40 particles with the Coulomb repulsion 1/r in a periodic 2D cell

40 identical classical particles lie in a periodic cell of area 40, which is a 60° rhombus. They and their images interact by v(r) = 1/r, in a uniform neutralizing background. Enclose e₀, the least value of the energy per particle e.

Bounds, including those on the frustration, are rounded outwards (lower ones down, upper ones up) after allowing for numerical error, which can move even a round value. Gaps come from the printed bounds.

The edges are 6.796, 6.796, and the wave exp(2πik·x) with indices (n₁ n₂) has k² = q/34.641, where q = n₁² + n₂² − n₁n₂. Take Ewald's split v = s + w with s = erfc(√π r)/r, and let a hat denote the Fourier transform. Then e = b + ½ Σ s(r) + ½ Σ m ŵ(k). The first sum is over a particle's partners and images, averaged over particles, and the second over k ≠ 0, with m = |Σ exp(2πik·x)|²/1600. The constant is b = [−ŝ(0) − w(0)]/2 = −2. Both sums are nonnegative, so e₀ ≥ −2.0001.

A Bravais lattice fits if its reciprocal basis has integer indices with determinant ±40. The best found are:
basis | q | first three r (partners) | ½ Σ s | ½ Σ m ŵ | e, at most
(3 −4) (7 4) | 37, 37 | 1.033 (4), 1.177 (2), 1.699 (2) | 0.02125 | 0.02125 | −1.95750
(1 6) (7 2) | 31, 39 | 0.946 (2), 1.061 (2), 1.359 (2) | 0.02674 | 0.02674 | −1.9465
(2 6) (8 4) | 28, 48 | 0.899 (2), 1.177 (2), 1.225 (2) | 0.0314 | 0.0314 | −1.9372
(6 2) (1 7) | 28, 43 | 0.899 (2), 1.114 (2), 1.391 (2) | 0.03214 | 0.03214 | −1.9357
None of 304 numerical descents beats the first.

Following Delsarte and Yudin, move a function g(x) = Σ g_k cos(2πk·x)/40 from the first sum to the second. Both stay nonnegative if g lies below s summed over images and g_k ≥ −ŵ(k), and the bound rises by [g₀ − g(0)]/2. Linear programs find g, and Taylor bounds on boxes prove the inequality. Gaps are relative to the 0.0425 between b and the upper bound. Unused waves have g_k = 0, so their ½ Σ m ŵ is dropped, which is listed for the best trial on the same scale. The relaxed (dual) optimum can give an unused wave an impossible m ≤ −0.002, and the first with k² < 5.5 is named.
q up to | waves | lower bound | gap | dropped | violated | seconds
9 | 36 | −1.9972 | 93% | 50% | m(4 2) = −0.25 | 0.2
21 | 84 | −1.9836 | 61% | 50% | m(5 5) = −0.38 | 0.2
37 | 138 | −1.9807 | 55% | 6.4% | m(7 7) = −0.11 | 0.2
76 | 282 | −1.96058 | 7.2% | under 0.1% | m(10 7) = −0.15 | 0.3
112 | 420 | −1.96022 | 6.4% | under 0.1% | m(12 10) = −0.011 | 0.6
172 | 636 | −1.96020 | 6.4% | under 0.1% | m(15 11) = −0.025 | 1.2
So −1.96020 ≤ e₀ ≤ −1.95750.

Some waves of the best certificate, with m averaged over those related by symmetry (uncertified; 0 means zero within the solvers' tolerance):
indices | number | q | k | ŵ | ŵ + g_k | m, relaxed | m, trial
(1 1) | 6 | 1 | 0.170 | 3.94 | 3.99 | 0 | 0
(2 1) | 6 | 3 | 0.294 | 1.57 | 1.60 | 0 | 0
(2 2) | 6 | 4 | 0.340 | 1.16 | 1.18 | 0 | 0
(4 3) | 12 | 13 | 0.613 | 0.203 | 0.190 | 0 | 0
(4 4) | 6 | 16 | 0.680 | 0.130 | 0.112 | 0 | 0
(5 3) | 12 | 19 | 0.741 | 0.0856 | 0.0664 | 0 | 0
(5 4) | 12 | 21 | 0.779 | 0.0655 | 0.0456 | 0 | 0
(5 5) | 6 | 25 | 0.850 | 0.0391 | 0.0202 | 0 | 0
(6 3) | 6 | 27 | 0.883 | 0.0305 | 0.0140 | 0 | 0
(6 4) | 12 | 28 | 0.899 | 0.0269 | 0.0110 | 0 | 0
(6 5) | 12 | 31 | 0.946 | 0.0187 | 0.00456 | 0 | 0
(6 6) | 6 | 36 | 1.019 | 0.0104 | 0.00040 | 0 | 0
(7 4) | 12 | 37 | 1.033 | 0.00927 | 0.00026 | 0 | 0.33
(7 5) | 12 | 39 | 1.061 | 0.00737 | 0 | 0.37 | 0
(7 6) | 12 | 43 | 1.114 | 0.00469 | 0 | 0.11 | 0
(8 4) | 6 | 48 | 1.177 | 0.00269 | 0 | 0.035 | 0.33
(7 7) | 6 | 49 | 1.189 | 0.00241 | 0.00088 | 0 | 0
(8 5) | 12 | 49 | 1.189 | 0.00241 | 0.00026 | 0 | 0
(8 6) | 12 | 52 | 1.225 | 0.00174 | 0.00088 | 0 | 0
(8 7) | 12 | 57 | 1.283 | 0.00102 | 0.0019 | 0 | 0
Over all waves, and from unrounded values, the trial's ½ Σ (ŵ + g_k) m is 33% of the gap, with 19% from (7 4), and its pairs' s − g is the rest.

The infinite triangular crystal has e = −1.960516. This cell provably frustrates it, by between 0.00031 and 0.0031 per particle.